A renormalized lower bound for the spin-½ Heisenberg chain with a three-spin term

Each site n ∈ ℤ has a spin Sₙ of length ½ (ħ = 1), and

H = Σₙ [−Sₙ·Sₙ₊₁ + 0.5 (SˣₙSᶻₙ₊₁Sˣₙ₊₂ + SʸₙSᶻₙ₊₁Sʸₙ₊₂)].

Bound the ground-state energy per site, e, by consistent marginals that a matrix-product tensor compresses.

Bounds are rounded outwards (lower ones down, upper ones up). Gaps come from the printed numbers.

Take the matrix-product state with A(↑) = [[−5, 3], [−3, −1]] and A(↓) = [[10, 2], [−2, 8]]. On the entries 11, 12, 22 of a symmetric M, its transfer map M → ΣAMAᵀ is [[125, 10, 13], [−5, 72, 13], [13, −26, 65]], with leading eigenvalue 127.53. Contracting with the left and right fixed points [[0.817, 0.031], [0.031, 0.183]] and [[0.817, −0.031], [−0.031, 0.183]] (shown rounded) gives ⟨Sₙ·Sₙ₊₁⟩ = 0.2474 and ⟨SˣₙSᶻₙ₊₁Sˣₙ₊₂ + SʸₙSᶻₙ₊₁Sʸₙ₊₂⟩ = −0.0701, so e ≤ −0.2824. Bond dimension χ = 48 gives e ≤ −0.28399. The best product state found has −0.27406, which puts the correlation energy at about 0.00993. Gaps to −0.28399, in brackets below, are fractions of that.

Minimizing the energy over density matrices of a window whose left and right marginals agree gives e ≥ −0.334 on 3 sites (504%), −0.313 on 4 (292%), −0.30001 on 5 (161%), −0.2919 on 6 (80%), −0.2897 on 7 (58%) and −0.2897 on 8 (58%), the last in 2 s.

Beyond six sites, keep only ω = (1⊗W⊗1)ρ(1⊗W⊗1)ᵀ, of side 4χ², where W sends the inner spins to the product of their matrices: ↑↑ → [[16, −18], [18, −8]], ↑↓ → [[−56, 14], [−28, −14]], ↓↑ → [[−56, 28], [−14, −14]], ↓↓ → [[96, 36], [−36, 60]], and so on. If R and L multiply in one more spin's matrix on the right and on the left, the next length's ω′ ⪰ 0 has tr_right ω′ = (1⊗R)ω(1⊗R)ᵀ and tr_left ω′ = (L⊗1)ω(L⊗1)ᵀ. The state is also averaged over rotations about z, which the six-site ρ must respect. The true state meets all these conditions whatever the tensor, so each entry below is a lower bound on e. A column ends when it stalls, closes the gap or reaches a preset length.

sites | side of ρ | the tensor above | a χ = 3 tensor with energy −0.28360 | a χ = 4 tensor with energy −0.28375
8 | 256 | −0.2897 (58%), 0.1 s | −0.2897 (58%), 0.3 s | −0.2897 (58%), 2 s
12 | 4096 | −0.2867 (27%), 0.2 s | −0.2863 (23%), 1 s | −0.2863 (23%), 12 s
16 | 65536 | −0.2859 (19%), 0.2 s | −0.2853 (13%), 2 s | −0.2853 (13%), 21 s
24 | 2²⁴ | −0.2855 (15%), 0.5 s | −0.28471 (7.3%), 4 s | −0.28458 (5.9%), 40 s
32 | 2³² | −0.2854 (14%), 0.8 s | −0.28453 (5.4%), 5 s | not run

Compression leaves a gap of 0.00054 at best in this table, 11 times smaller than the 0.00571 of eight full sites. A random χ = 2 tensor gives −0.2898 (59%) on 12 sites. Altogether −0.28453 ≤ e ≤ −0.28399. The lower bound comes from the table's entry for 32 sites and χ = 3, and the upper from the state with χ = 48, by separate certificates that are not printed.

uncertified mean | optimum on 32 sites, χ = 3 | a trial state of large χ
Sₙ·Sₙ₊₁ | 0.2471 | 0.2470
SˣₙSᶻₙ₊₁Sˣₙ₊₂ + SʸₙSᶻₙ₊₁Sʸₙ₊₂ | −0.0748 | −0.0739